Ground-state bootstrap of a star of quartic oscillators

On the whole of ℝ⁴, with ħ = 1, H = 0.5p_x² + 0.5p_y² + 0.5p_z² + 0.25p_w² + V and
  V = 0.25(x⁴ + y⁴ + z⁴ + w⁴) + 0.5(x − w)² + 3(x²y² + x²z²).
Bound the ground energy E₀ on both sides.

Bounds, including derived ones, are rounded outwards (lower ones down, upper ones up). Widths and growth factors come from the printed numbers, and keep two significant digits.

Expanded, V = 0.25x⁴ + 3x²y² + 3x²z² + 0.25y⁴ + 0.25z⁴ + 0.25w⁴ + 0.5x² − xw + 0.5w². The ground state is invariant under z → −z, y → −y, (x, w) → (−x, −w) and (y, z) → (z, y). The partial derivatives of V are
  V_x = x³ + 6xy² + 6xz² + x − w
  V_y = 6x²y + y³
  V_z = 6x²z + z³
  V_w = w³ − x + w
Stationarity, ⟨[H, O]⟩ = 0, gives
  O = xp_x: ⟨p_x²⟩ = ⟨x⁴⟩ + 6⟨x²y²⟩ + 6⟨x²z²⟩ + ⟨x²⟩ − ⟨xw⟩
  O = yp_y: ⟨p_y²⟩ = 6⟨x²y²⟩ + ⟨y⁴⟩
  O = wp_w: ⟨p_w²⟩ = 2⟨w⁴⟩ − 2⟨xw⟩ + 2⟨w²⟩
  O = 0.5xp_w − wp_x: −⟨x³w⟩ − 6⟨xy²w⟩ − 6⟨xz²w⟩ + 0.5⟨xw³⟩ − 0.5⟨x²⟩ − 0.5⟨xw⟩ + ⟨w²⟩ = 0
So E₀ = ⟨ε⟩, with ε = 0.75x⁴ + 9x²y² + 9x²z² + 0.75y⁴ + 0.75z⁴ + 0.75w⁴ + x² − 2xw + w².

Every state has ⟨O†O⟩ ≥ 0, and the ground state also has ⟨O†[H, O]⟩ ≥ 0, as O cannot lower its energy. For O = ∂_x + W, with a polynomial W, these are ⟨P⟩ ≥ 0 and ⟨N⟩ ≥ 0, where
  P = xV_x + W² − W_x, N = ½V_xx − 2WV_x + 0.5W_x² + 0.5W_y² + 0.5W_z² + 0.25W_w², and likewise in the other variables, with their own ⟨p²⟩ from above as the first term of P.

From below:
  O = ∂_x + 1.4x − 0.5w: P₁ = x⁴ + 6x²y² + 6x²z² + 2.96x² − 2.4xw + 0.25w² − 1.4
  O = ∂_y + 0.9y: P₂ = 6x²y² + y⁴ + 0.81y² − 0.9
  O = ∂_z + 0.9z: P₃ = 6x²z² + z⁴ + 0.81z² − 0.9
  O = ∂_w − 0.5x + 1.5w: P₄ = 2w⁴ + 0.25x² − 3.5xw + 4.25w² − 1.5
  ε − 0.5P₁ − 0.5P₂ − 0.5P₃ − 0.25P₄ = 0.25x⁴ + 3x²y² + 3x²z² + 0.25y⁴ + 0.25z⁴ + 0.25w⁴ − 0.5425x² + 0.075xw − 0.405y² − 0.405z² − 0.1875w² + 1.975
This equals 1.56 + 2.65x²y² + 2.65x²z² + vᵀGv, where the positive pivots of G's Gaussian elimination show that it is a sum of squares:
  v = (w², z², y², xw, x², 1), G = [0.25, 0, 0, 0, −0.0342, −0.09375; 0, 0.25, 0, 0, 0.175, −0.2025; 0, 0, 0.25, 0, 0.175, −0.2025; 0, 0, 0, 0.0684, 0, 0.0375; −0.0342, 0.175, 0.175, 0, 0.25, −0.27125; −0.09375, −0.2025, −0.2025, 0.0375, −0.27125, 0.415], pivots ≈ 0.25, 0.25, 0.25, 0.068, 3.2×10⁻⁴, 0.030
Hence E₀ ≥ 1.56.

From above:
  O = ∂_x + 3.7x − 0.1w: N₅ = −7.4x⁴ + 0.2x³w − 44.4x²y² − 44.4x²z² + 1.2xy²w + 1.2xz²w − 5.9x² + 7.6xw + 3y² + 3z² − 0.2w² + 7.3475
  O = ∂_y + 2.7y: N₆ = −32.4x²y² − 5.4y⁴ + 3x² + 1.5y² + 3.645
  O = ∂_z + 2.7z: N₇ = −32.4x²z² − 5.4z⁴ + 3x² + 1.5z² + 3.645
  O = ∂_w − 0.1x + 2.4w: N₈ = 0.2xw³ − 4.8w⁴ − 0.2x² + 5xw − 3.3w² + 1.945
  −ε − 0.15N₅ − 0.18N₆ − 0.18N₇ − 0.22N₈ = 0.36x⁴ − 0.03x³w + 3.492x²y² + 3.492x²z² − 0.18xy²w − 0.18xz²w − 0.044xw³ + 0.222y⁴ + 0.222z⁴ + 0.306w⁴ − 1.151x² − 0.24xw − 0.72y² − 0.72z² − 0.244w² − 2.842225
This equals −4.2 + 3x²y² + Σ vᵀGv:
  v = (w², z², y², xw, x², 1), G = [0.306, −0.0324, 0, −0.022, −0.08, −0.122; −0.0324, 0.222, 0, 0.151, 0.121, −0.36; 0, 0, 0.222, −0.09, 0.246, −0.36; −0.022, 0.151, −0.09, 0.16, −0.015, −0.12; −0.08, 0.121, 0.246, −0.015, 0.36, −0.5755; −0.122, −0.36, −0.36, −0.12, −0.5755, 1.357775], pivots ≈ 0.31, 0.22, 0.22, 0.021, 0.0083, 0.044
  v = (zw, xz), G = [0.0648, −0.241; −0.241, 3.25], pivots ≈ 0.065, 2.4
Hence E₀ ≤ 4.2.

Give weight 1 to x, y, z and w and weight 2 to each momentum. Both conditions, for all O up to a total weight, and stationarity, for products of two such O, form a semidefinite program in the moments. Its least and greatest ⟨H⟩ bound E₀, and its duals are checked exactly. The width between the bounds is relative to the zero-point energy, E₀ − min V ≈ 2.43.

constraints | free moments | lower | upper | width | seconds
⟨V⟩ with position moments only | 14 | 0 | none | — | 0.04
weight 2, without ⟨O†[H, O]⟩ ≥ 0 | 13 | 1.63 | none | — | 0.07
weight 2 (19 operators) | 13 | 1.63 | 4.01 | 0.98 | 0.08
weight 3 (55 operators) | 38 | 2.4223 | 2.511 | 0.037 | 0.3
weight 4 (140 operators) | 88 | 2.42965 | 2.4311 | 6.0×10⁻⁴ | 2
weight 5 (316 operators) | 197 | 2.42975542 | 2.4297605 | 2.1×10⁻⁶ | 24

Trial states give E₀ ≤ 2.485 (Hartree product) and E₀ ≤ 2.42975621 (15 oscillator states a variable). The bootstrap's upper bound passes the first at weight 4.

With constraints left out at weight 4, each bound's distance from the opposite end of the best interval, [2.42975542, 2.42975621], grows by the factor in brackets:

restriction | lower | upper
momenta appear in no product | 2.414 (×150) | 3.61 (×880)
no O above weight 2 mixes variables | 2.385 (×420) | 2.65 (×160)
no O above weight 2 mixes three variables | 2.42962 (×1.3) | 2.4329 (×2.3)
⟨O†[H, O]⟩ ≥ 0 only to weight 3, stationarity kept | 2.4223 (×70) | 2.511 (×60)
no O of weight 4 acts on x | 2.4281 (×16) | 2.477 (×35)

The same constraints bound other means. The further columns are uncertified.

mean of | certified at weight 4 | a loose optimum at weight 2, without ⟨O†[H, O]⟩ ≥ 0 | Hartree product state
x² | [0.2292, 0.2303] | 0.3849 | 0.21
y² | [0.34367, 0.34462] | 0.55 | 0.34
w² | [0.27985, 0.28015] | 0.36 | 0.27
x²y² | [0.06673, 0.06698] | 0 within 10⁻⁴ | 0.071
z²w² | [0.09554, 0.09597] | 0.20 | 0.090
x⁴ | [0.1599, 0.1610] | 0.4481 | 0.13
p_x² | [1.1516, 1.1532] | 0.72 | 1.19

The loose optimum has ⟨x⁴⟩/⟨x²⟩² = 3.02, while the true ratio is in [3.014, 3.065]. The covariance of x² and y² is in [−0.01264, −0.01178], so they are anticorrelated. O = 0.13x + w − 0.02xy² − 0.02xz² has zero mean, ⟨O[H, O]⟩ ≤ 0.257 and ⟨O²⟩ ≥ 0.2925, so E₁ − E₀ ≤ 0.879 (diagonalization gives 0.875).